Free energy of the hard-core lattice gas on the checkerboard lattice with two types of bond

The infinite checkerboard lattice has sites A and B in each cell (x,y). With a bare letter meaning cell 0, the bonds of type 1 are the translates of A–A(1,0), A–B, A–B(1,0), A–B(0,−1) and A–B(1,−1); those of type 2 are the translates of B–B(0,1). Each site holds n = 0 or 1 particles. The Boltzmann weight has a factor (1 − nᵢnⱼ) for each bond of type 1, 2^(nᵢnⱼ) for each bond of type 2 and (2/3)^nᵢ for each site. Z sums these weights on a box of N sites with free boundaries. Bound p = lim (ln Z)/N, which is −βf per site.

Bounds are rounded outwards (lower ones down, upper ones up). Gaps and percentages come from the printed numbers.

Give the states 0, 1 independent probabilities (1, 0) on A; (2/5, 3/5) on B, which breaks no exclusion. By Gibbs–Bogoliubov, p is at least any state's entropy plus its mean log weight, here 0.3365 + (9/50) ln 2 + (3/10) ln(2/3), so p ≥ 0.3396.

Order the sites by y, then x, then letter, and write the weight as a product of one factor W per site, which depends on that site and on a few earlier ones, its shield. Summing over the last site turns its W into a number R(shield), and so on backwards, so each site multiplies Z by between min R and max R. Moving a positive factor from some sites in one W to their translates in another leaves p unchanged, and can make R more even. Each site is numbered 0, and its shield 1, 2, … is the first k of its list.
A: A(−1,0), B(1,−1), B(0,−1), B(2,−1), B(−1,0), B(3,−1), B(−2,0), B(4,−1), B(−3,0), B(5,−1), B(−4,0)
B: A, A(−1,0), B(0,−1), B(−1,0), B(−2,0), B(1,−1), B(2,−1), B(−3,0), B(3,−1), B(−4,0), B(4,−1)
States that break an exclusion within the shield cannot occur, and are left out.

With nothing moved, only the sites that interact with site 0 matter.
A: With the exclusion already obeyed on 1–3, W = (1 − n₀n₁)(1 − n₀n₂)(1 − n₀n₃) · (2/3)^n₀, so R(000) = 1 + 2/3 = 5/3, and otherwise R = 1.
B: With the exclusion already obeyed on 1–2, 1–3 and 2–3, W = (1 − n₀n₁)(1 − n₀n₂) · 2^(n₀n₃) · (2/3)^n₀, so R(000) = 1 + 2/3 = 5/3, R(001) = 1 + 4/3 = 7/3, R(010) = R(100) = 1.
Hence 1 × 1 ≤ e^(2p) ≤ 5/3 × 7/3, and 0.000 ≤ p ≤ 0.680.

At k = 3, move factors from 1 of A to 0 of A; 2 of A to 0 of B; 3 of A to 0 of B; 1 of B to 0 of A; 2 of B to 0 of A and 3 of B to 0 of B.
A: With the exclusion already obeyed on 1–3, W = (1 − n₀n₁)(1 − n₀n₂)(1 − n₀n₃) · (2/3)^n₀ · (34/37)^(n₀ − n₁ − n₂ − n₃) · (11/20)^(2n₀), so R(000) = 1 + 0.185 = 1.185, R(001) = R(010) = R(100) = 1.088, R(011) = R(110) = 1.184.
B: With the exclusion already obeyed on 1–2, 1–3 and 2–3, W = (1 − n₀n₁)(1 − n₀n₂) · 2^(n₀n₃) · (2/3)^n₀ · (34/37)^(2n₀) · (20/11)^(n₁ + n₂) · (13/9)^(n₀ − n₃), so R(000) = 1 + 0.813 = 1.813, R(001) = 0.692 + 1.126 = 1.818, R(010) = R(100) = 1.818.
Hence, rounding outwards, 1.088 × 1.813 ≤ e^(2p) ≤ 1.186 × 1.819, and 0.339 ≤ p ≤ 0.385.

Next, arbitrary moved factors are optimized for each side separately, the lower one by a local search. The upper bound is then the Markov entropy decomposition, which replaces the entropy per site by that of a site given its shield. Gaps are relative to Δ ≈ 0.363, the midpoint of the best bounds.
k | shield states | p ≥ | p ≤ | gap/Δ | time
3 | 10 | 0.346 | 0.381 | 9.6% | 0.2 s
4 | 19 | 0.3582 | 0.3682 | 2.8% | 0.2 s
5 | 34 | 0.3596 | 0.3674 | 2.1% | 0.2 s
6 | 64 | 0.3624 | 0.3639 | 0.41% | 0.3 s
7 | 128 | 0.36294 | 0.36334 | 0.11% | 0.4 s
8 | 256 | 0.36307 | 0.36321 | 0.039% | 0.6 s
9 | 512 | 0.363115 | 0.363156 | 0.011% | 1 s
10 | 1,024 | 0.363128 | 0.363144 | 0.0044% | 4 s
11 | 2,048 | 0.3631341 | 0.3631381 | 0.0011% | 16 s

Adding B(3,−1) for A and B(1,−1) for B at k = 6 divides the gap by 5.2, while adding B(−1,0) for A and B(−2,0) for B at k = 5 removes 22% of it. The Bethe approximation, 0.3577, lies 1.5% of Δ below the best lower bound. At k = 9, the upper bound is 0.680 with nothing moved, 0.3802 with one-site factors, 0.36463 with pairs, 0.363307 with triples, 0.363157 with four-site factors and 0.363156 with all.

The local distribution that attains the k = 11 upper bound has, uncertified, ⟨nᵢnⱼ⟩ = 0.312 on type 2 and ⟨nᵢ⟩ = 0.270, against 0.360 and 0.300 in the product state. With the weight (2/3)^(nᵢ) changed to w^(nᵢ), the bounds on p are these.
w | product state ≥ | k = 9 ≥ | k = 9 ≤
1/3 | 0.173 | 0.215771 | 0.215805
1/2 | 0.259 | 0.292804 | 0.292854
3/5 | 0.308 | 0.335651 | 0.335698
2/3 | 0.339 | 0.363115 | 0.363156
3/4 | 0.376 | 0.396277 | 0.396308
4/5 | 0.397 | 0.415559 | 0.415583
7/8 | 0.428 | 0.443619 | 0.443636